Testing the textbook uncertainty estimate for a Coulomb-plus-quadratic potential in two dimensions

(a) A particle in two dimensions has H = −∇² + V with V = 4r² − 6/r (ħ²/2m = 1). E₀ is its lowest energy. The kinetic energy here is at least 1/⟨r²⟩. Let C be the minimum over s > 0 of F = 1/s² + V(s). Prove or refute the claim E₀ ≥ C.
(b) E₀ is its lowest energy with angular momentum ℓ = 3. The kinetic energy here is at least 16/⟨r²⟩. Let C be the minimum over s > 0 of F = 16/s² + V(s). The rest is as in (a).

Bounds, including those on C, are rounded outwards (lower ones down, upper ones up). Gaps and percentages come from the rounded numbers as printed.

(a) The ground state has no node, so work among radial states. Here ∇²ψ = ψ″ + ψ′/r, with weight r.

Jensen's inequality would settle it if V were convex in r², but −6/r is concave in it. Here F = 4s² − 6/s + 1/s², and
  s²(F + 343/40) = 4s⁴ + 343s²/40 − 6s + 1 = 4(s² − 1/10)² + (75/8)(s − 8/25)² ≥ 0
while F(1/3) = 4/9 − 18 + 9 = −77/9 < −8.5555. So C is at most that, and at least −343/40 = −8.575.

The state ψ = e^(−ar) has ⟨rⁿ⁺¹⟩/⟨rⁿ⟩ = (n + 2)/(2a), and kinetic energy a². So ⟨H⟩ = a² + 6/a² − 12a, which has a minimum near a = 6.03, and a = 6 gives E₀ ≤ 36 + 1/6 − 72 = −215/6 < −35.8333. That is less than C, so the claim is false.

A valid lower bound. For real W(r), integrating ‖ψ′ + Wψ‖² by parts gives H = A†A + U, with A = d/dr + W and U = V + div W − W², where div W = W′ + W/r (it is enough to treat ψ that vanish near r = 0). As A†A ≥ 0, E₀ ≥ inf U, and a number lies under U if the difference can be written with no negative term. With W = br + a, U = (4 − b²)r² − 2abr + 2b − a² + (a − 6)/r, and inf U is largest near a = 6.00 and b = 0.110. For W = r/8 + 6,
  div W = 1/4 + 6/r and W² = r²/64 + 3r/2 + 36
  U = 255r²/64 − 3r/2 − 143/4
  U + 12203/340 = 255r²/64 − 3r/2 + 12/85 = (255/64)(r − 16/85)² ≥ 0
so E₀ ≥ −12203/340 > −35.8912.

So −35.8912 ≤ E₀ ≤ −35.8333, a gap of 0.16% of the kinetic energy (36.3). Numerically (uncertified) E₀ ≈ −35.83497. On the same scale the lower bound misses it by 0.15%, and the upper by 0.0046%. C ≈ −8.57481 lies above the numerical E₀ by 75% of that scale.

(b) Writing ψ = r³e^(3iθ)f(r) makes f a radial function in 8 dimensions, with ∇²f = f″ + 7f′/r and weight r⁷.

Jensen's inequality would settle it if V were convex in r², but −6/r is concave in it. Here F = 4s² − 6/s + 16/s², and
  s²(F − 58/5) = 4s⁴ − 58s²/5 − 6s + 16 = 4(s² − 7/4)² + (12/5)(s − 5/4)² ≥ 0
while F(4/3) = 64/9 − 9/2 + 9 = 209/18 < 11.612. So C is at most that, and at least 58/5 = 11.6.

The state f = e^(−a²r²/2) has ⟨rⁿ⁺²⟩/⟨rⁿ⟩ = (n + 8)/(2a²) and ⟨r⟩ = 35√π/(32a), and kinetic energy 4a². So ⟨H⟩ = 4a² + 16/a² − 15√π·a/8, which has a minimum near a = 1.53, and a = 3/2 gives E₀ ≤ 9 + 64/9 − 45√π/16 = 145/9 − 45√π/16 < 11.127. That is less than C, so the claim is false.

A valid lower bound. For real W(r), integrating ‖f′ + Wf‖² by parts gives H = A†A + U, with A = d/dr + W and U = V + div W − W², where div W = W′ + 7W/r (it is enough to treat f that vanish near r = 0). With W = br + a, U = (4 − b²)r² − 2abr + 8b − a² + (7a − 6)/r, and inf U is largest near a = 0.857 and b = 1.70. For W = 5r/3 + 6/7,
  div W = 40/3 + 6/r and W² = 25r²/9 + 20r/7 + 36/49
  U = 11r²/9 − 20r/7 + 1852/147
  U − 131/12 = 11r²/9 − 20r/7 + 989/588 = (11/9)(r − 90/77)² + 79/6468 ≥ 0
so E₀ ≥ 131/12 > 10.916.

So 10.916 ≤ E₀ ≤ 11.127, a gap of 2.2% of the kinetic energy (9.40). Numerically (uncertified) E₀ ≈ 11.0843. On the same scale the lower bound misses it by 1.8%, and the upper by 0.45%. C ≈ 11.6068 lies above the numerical E₀ by 5.6% of that scale.